Weighted Anderson clusters for the spin-(½, 3/2, 3/2) Heisenberg AB₂ chain

Each cell n ∈ ℤ has spins aₙ, bₙ and cₙ of lengths ½, 3/2 and 3/2 (ħ = 1), and

H = Σₙ [aₙ·bₙ + aₙ·cₙ + bₙ·aₙ₊₁ + cₙ·aₙ₊₁].

Bound the ground-state energy per cell, e, by sharing each coupling among its copies in a finite cluster, equally and then optimally.

Gaps and percentage ranges come from the printed, rounded bounds, and the ranges are rounded outwards (lower ends down, upper ends up). A tiny safety margin can put a bound just below a level that is a round number.

If the translates of K add up to H, then e is at least K's lowest level. All bounds are verified and rounded outwards. On the consecutive sites a₁, b₁, c₁, a₂, b₂, c₂ (written a₁…c₂), equal shares give

K = (1/2) (a₁·b₁ + a₂·b₂ + a₁·c₁ + a₂·c₂) + b₁·a₂ + c₁·a₂.

The lowest sectors of K begin at −3.000 for total spin 2 (41 multiplets), −3.207 for 3 (37), −3.424 for 4 (25) and −3.6483 for 5 (13). So e ≥ −3.649.

The lowest multiplet has ⟨a₁·b₁⟩ = −1.00 and ⟨a₂·b₂⟩ = −0.76; ⟨a₁·c₁⟩ = −1.00 and ⟨a₂·c₂⟩ = −0.76. To first order, moving part of a positive coupling to a copy with a higher mean raises the level. Optimizing and rounding gives

K = a₂·b₂ + a₂·c₂ + b₁·a₂ + c₁·a₂.

The lowest sectors of K begin at −2.500 for total spin 3, −3.000 for 4, −3.50000 for 5 and −3.50000 for 6. So e ≥ −3.50001. These shares leave a₁ out altogether.

Matrix-product states of bond dimension χ give e ≤ −3.380 (χ = 2) and −3.4818 (χ = 4 to 48). For 7 of the 12 clusters tried, picked by their results, the table has the lower bound with equal shares, that level's total spin, and the bound with optimized shares. A gap is the distance to −3.4818 as a fraction of |e| ≈ 3.4818.

cluster | spins | states | equal shares | total spin | gap | optimized | gap | time
a₁…a₂ | 4 | 64 | −4 | 2 | 15% | −4 | 15% | 0.01 s
a₁…b₂ | 5 | 256 | −3.853 | 7/2 | 11% | −3.850 | 11% | 0.03 s
c₁…a₃ | 5 | 256 | −3.853 | 7/2 | 11% | −3.850 | 11% | 0.03 s
b₁…c₂ | 5 | 512 | −3.5 | 11/2 | 0.52% | −3.5 | 0.52% | 0.01 s
a₁…c₂ | 6 | 1024 | −3.649 | 5 | 4.8% | −3.50001 | 0.52% | 0.04 s
b₁…b₃ | 7 | 4096 | −3.589 | 13/2 | 3.1% | −3.500 | 0.52% | 0.09 s
b₁…c₃ | 8 | 16384 | −3.4911 | 8 | 0.27% | −3.4909 | 0.26% | 0.3 s

So −3.4909 ≤ e ≤ −3.4818. The lower bound comes from the row b₁…c₃, whose shares are listed below. The cluster a₁…b₂, which cuts b₀·a₁, c₀·a₁ on the left and a₂·c₂, b₂·a₃ on the right, leaves an optimized gap of 0.3682, which is 20 times the 0.0182 of b₁…c₂, which cuts a₁·b₁, a₁·c₁ on the left and b₂·a₃, c₂·a₃ on the right. On b₁…b₃ optimizing gains 0.089. With the rest kept equal, reweighting aₙ·bₙ alone recovers 9% of the unrounded gain; bₙ·aₙ₊₁ alone, 9%; cₙ·aₙ₊₁ alone, 5% (separate gains need not add up).

On b₁…c₃, the rounded shares below, listed from left to right, prove e ≥ −3.4909. At the optimum, some state of the lowest level gives all copies of a term one mean. The means are uncertified.

term | copies' means at equal shares | new shares | common mean at the optimum | trial state
aₙ·bₙ | −0.87, −0.88 | 0.51, 0.49 | −0.873 | −0.870
aₙ·cₙ | −0.87, −0.88 | 0.51, 0.49 | −0.873 | −0.870
bₙ·aₙ₊₁ | −0.88, −0.87 | 0.49, 0.51 | −0.873 | −0.870
cₙ·aₙ₊₁ | −0.88, −0.87 | 0.49, 0.51 | −0.873 | −0.870

The classical energy is −3, so fluctuations deepen it by 16.0 to 16.4%. Linear spin-wave theory gives −3.4791, above [−3.4909, −3.4818].

With coupling J on cₙ·aₙ₊₁, the cluster a₁…c₂ has these rounded best shares. The upper bounds use χ ≤ 16.

J | equal-share bound | shares of aₙ·bₙ | aₙ·cₙ | e ≥ | e ≤
0.25 | −3.019 | 0, 1 | 0, 1 | −2.911 | −2.892
0.5 | −3.208 | 0, 1 | 0, 1 | −3.091 | −3.073
1.5 | −4.146 | 0, 1 | 0, 1 | −3.961 | −3.939
2 | −4.679 | 0, 1 | 0, 1 | −4.459 | −4.432